Bazley's bounds for two particles on a sphere around a magnetic monopole, with Lorentzian repulsion

Two charged particles on a sphere that is pierced evenly by six flux quanta have H = ½(π₁² + π₂²) + V, with V = 5/(1 + r²) along the chord r, for unit radius. The π are kinetic momenta, every Landau level is kept, and there is no Zeeman term. E is the lowest level with total angular momentum 0, whose states are spatially symmetric.

Bounds are rounded outwards (lower ones down, upper ones up). Gaps come from the printed numbers.

Write the state as f(r) times the free state in the lowest Landau level. On f, H = 3 + K + V, and means ⟨…⟩ have the weight r¹³ on [0, 2]. Here Krᵏ = ¼k(k + 14) rᵏ − k(k + 12) rᵏ⁻², so Kr² = −28 + 8r² and Kr⁴ = −64r² + 18r⁴. ⟨Krᵏ⟩ = 0 gives ⟨r²⟩ = 7/2, ⟨r⁴⟩ = 112/9, ⟨r⁶⟩ = 224/5, ⟨r⁸⟩ = 1792/11 and ⟨r¹⁰⟩ = 1792/3.

K has eigenfunctions f₀ = 1, f₁ = 1 − (2/7)r² and f₂ = 1 − (9/14)r² + (45/448)r⁴, at 0, 8 and 18, and ⟨f₁²⟩ = ⟨1 − (4/7)r² + (4/49)r⁴⟩ = 1 − 2 + 64/63 = 1/63 and ⟨f₂²⟩ = ⟨1 − (9/7)r² + (963/1568)r⁴ − (405/3136)r⁶ + (2025/200704)r⁸⟩ = 1 − 9/2 + 107/14 − 81/14 + 2025/1232 = 1/1232. If P projects on the first n, Schwarz's inequality gives Bazley's V ≥ P(PV⁻¹P)⁻¹P. K plus this smaller operator is an n × n matrix with all other levels untouched, so its levels are lower bounds. V⁻¹ = (1 + r²)/5 needs
⟨f₀|1 + r²|f₀⟩ = ⟨1 + r²⟩ = 1 + 7/2 = 9/2
⟨f₀|1 + r²|f₁⟩ = ⟨1 + (5/7)r² − (2/7)r⁴⟩ = 1 + 5/2 − 32/9 = −1/18
⟨f₁|1 + r²|f₁⟩ = ⟨1 + (3/7)r² − (24/49)r⁴ + (4/49)r⁶⟩ = 1 + 3/2 − 128/21 + 128/35 = 13/210
⟨f₀|1 + r²|f₂⟩ = ⟨1 + (5/14)r² − (243/448)r⁴ + (45/448)r⁶⟩ = 1 + 5/4 − 27/4 + 9/2 = 0
⟨f₁|1 + r²|f₂⟩ = ⟨1 + (1/14)r² − (2021/3136)r⁴ + (801/3136)r⁶ − (45/1568)r⁸⟩ = 1 + 1/4 − 2021/252 + 801/70 − 360/77 = −8/3465
⟨f₂|1 + r²|f₂⟩ = ⟨1 − (2/7)r² − (1053/1568)r⁴ + (1521/3136)r⁶ − (23895/200704)r⁸ + (2025/200704)r¹⁰⟩ = 9/3080.
Normalized, V⁻¹ ≈ [[0.9000, −0.08819, 0], [−0.08819, 0.7800, −0.1286], [0, −0.1286, 0.7200]], which is inverted before rounding.
n = 1 gives the level 5/(9/2) ≈ 1.111 < 8, so E − 3 ≥ 1.111.
For n = 2, inverting and adding K gives [[1.1236, 0.1270], [0.1270, 9.2964]], with lowest eigenvalue 5.21 − √(4.0864² + 0.1270²) ≈ 1.122 < 18, so E − 3 ≥ 1.121.
For n = 3, inverting and adding K gives [[1.124, 0.131, 0.023], [0.131, 9.336, 0.239], [0.023, 0.239, 19.432]], with lowest eigenvalue 1.122 < 30, so E − 3 ≥ 1.121.

Rayleigh–Ritz in the same functions gives upper bounds. Here are the bounds on E − 3, with gaps relative to V's shift of this level, about 1.12.
n | lower | upper | gap
1 | 1.111 | 1.124 | 1.2%
2 | 1.12158 | 1.12187 | 0.026%
4 | 1.12184444 | 1.12184517 | 6.5×10⁻⁵%
8 | 1.12184513181 | 1.12184513186 | 4.5×10⁻⁹%
Altogether 4.12184513181 ≤ E ≤ 4.12184513186.